Chiral Rabi model with a Kerr term: second level of a sector

A doublet (σz = ±1, σ₊ = σ₋† = |↑⟩⟨↓|) couples to untruncated oscillators a and b. In units of a's quantum,
H = a†a + b†b + 2.5σz + 0.5a†²a² + 0.4(aσ₊ + a†σ₋) + 0.4(b†σ₊ + bσ₋).
Enclose the second-lowest eigenvalue E among the states that H connects to |0,0,↓⟩ (no quanta in a, none in b).

Bounds are rounded outwards (lower ones down, upper ones up). Gaps and percentage errors come from the printed numbers.

aσ₊ annihilates |0,0,↓⟩, and b†σ₊ and a†σ₋ alternately generate |0,0,↓⟩, |0,1,↑⟩, |1,1,↓⟩, |1,2,↑⟩, |2,2,↓⟩, …. In this chain d(n) = ⟨n|H|n⟩ and β(n) = ⟨n−1|H|n⟩², counting sites from 0.
|j,j,↓⟩: d(2j) = j + j − 2.5 + 0.5j(j−1) = 0.5j² + 1.5j − 2.5, β(2j) = 0.16j.
|j,j+1,↑⟩: d(2j+1) = j + (j+1) + 2.5 + 0.5j(j−1) = 0.5j² + 1.5j + 3.5, β(2j+1) = 0.16(j+1).
Thus d = −2.5, 3.5, −0.5, 5.5, 2.5, 8.5, 6.5, 12.5, … and β = 0, 0.16, 0.16, 0.32, 0.32, 0.48, 0.48, 0.64, ….

For any weight q > 0, a link can lower the energy by at most qψ(n)² + (β/q)ψ(n−1)², by a completed square. So H ≥ diag R, with R(n) = d(n) − q(n) − β(n+1)/q(n+1) and q(0) = 0. For the tail, q(2j) = 1.25j and q(2j+1) = 2.5(j+1) give
R(2j) = 0.5j² + 1.5j − 2.5 − 1.25j − 0.064 = 0.5j² + 0.25j − 2.564,
R(2j+1) = 0.5j² + 1.5j + 3.5 − 2.5(j+1) − 0.128 = 0.5j² − j + 0.872.
Beyond site 4, R(n) ≥ R(5) = 0.872 ≥ x = −0.593, so there the pivots of H − x, eliminated inwards by p(n) = d(n) − x − β(n+1)/p(n+1), are at least q(n). From q(5) = 7.5, rounding down:
p(4): 3.093 − 0.48/7.5 → 3.029
p(3): 6.093 − 0.32/3.029 → 5.987
p(2): 0.093 − 0.32/5.987 → 0.039
p(1): 4.093 − 0.16/0.039 → −0.01
p(0): −1.907 + 0.16/0.01 → 14.093
With one negative pivot, Sylvester's law of inertia allows at most one level below x, so E ≥ −0.593.

Cutting the chain after site 4 can only raise each level (Ritz). At x = −0.591, rounding up:
p(4): 3.091 → 3.091
p(3): 6.091 − 0.32/3.091 → 5.988
p(2): 0.091 − 0.32/5.988 → 0.038
p(1): 4.091 − 0.16/0.038 → −0.119
p(0): −1.909 + 0.16/0.119 → −0.564
Two are negative, so E < −0.591.

Likewise, with more digits and enough sites to converge, for levels 1 to 3:
level | uncoupled | lower | upper
1 | −2.5 | −2.5270 | −2.5269
2 | −0.5 | −0.5918 | −0.5917
3 | 2.5 | 2.3233 | 2.3234
Levels 1 and 2 stay at least 1.93 apart.

Levels 1 to 3 have the mean spacing D ≈ 2.43. Each row is a separate certificate, whose pivots keep more digits than the worked ones.
last site kept | lower (pivots) | upper (chain cut there) | gap/D | time
1 | −1.82 (tail) | 3.53 | 2.2 | 3 ms
2 | −0.603 | −0.538 | 0.027 | 3 ms
3 | −0.5920 | −0.5908 | 4.9e-4 | 3 ms
4 | −0.591775 | −0.591755 | 8.2e-6 | 4 ms
5 | −0.59177175 | −0.59177151 | 9.9e-8 | 4 ms
6 | −0.5917716402 | −0.5917716390 | 4.9e-10 | 4 ms
(tail): set by the least R further out.

The uncertified eigenvector's largest weight is 98% on |1,1,↓⟩, with ⟨a†a⟩ ≈ 0.991, ⟨b†b⟩ ≈ 1.01 and ⟨σz⟩ ≈ −0.964. Second-order perturbation theory about site 2 gives −0.5 − 0.16/4 − 0.32/6 ≈ −0.59333, which is too low by 0.064% of D.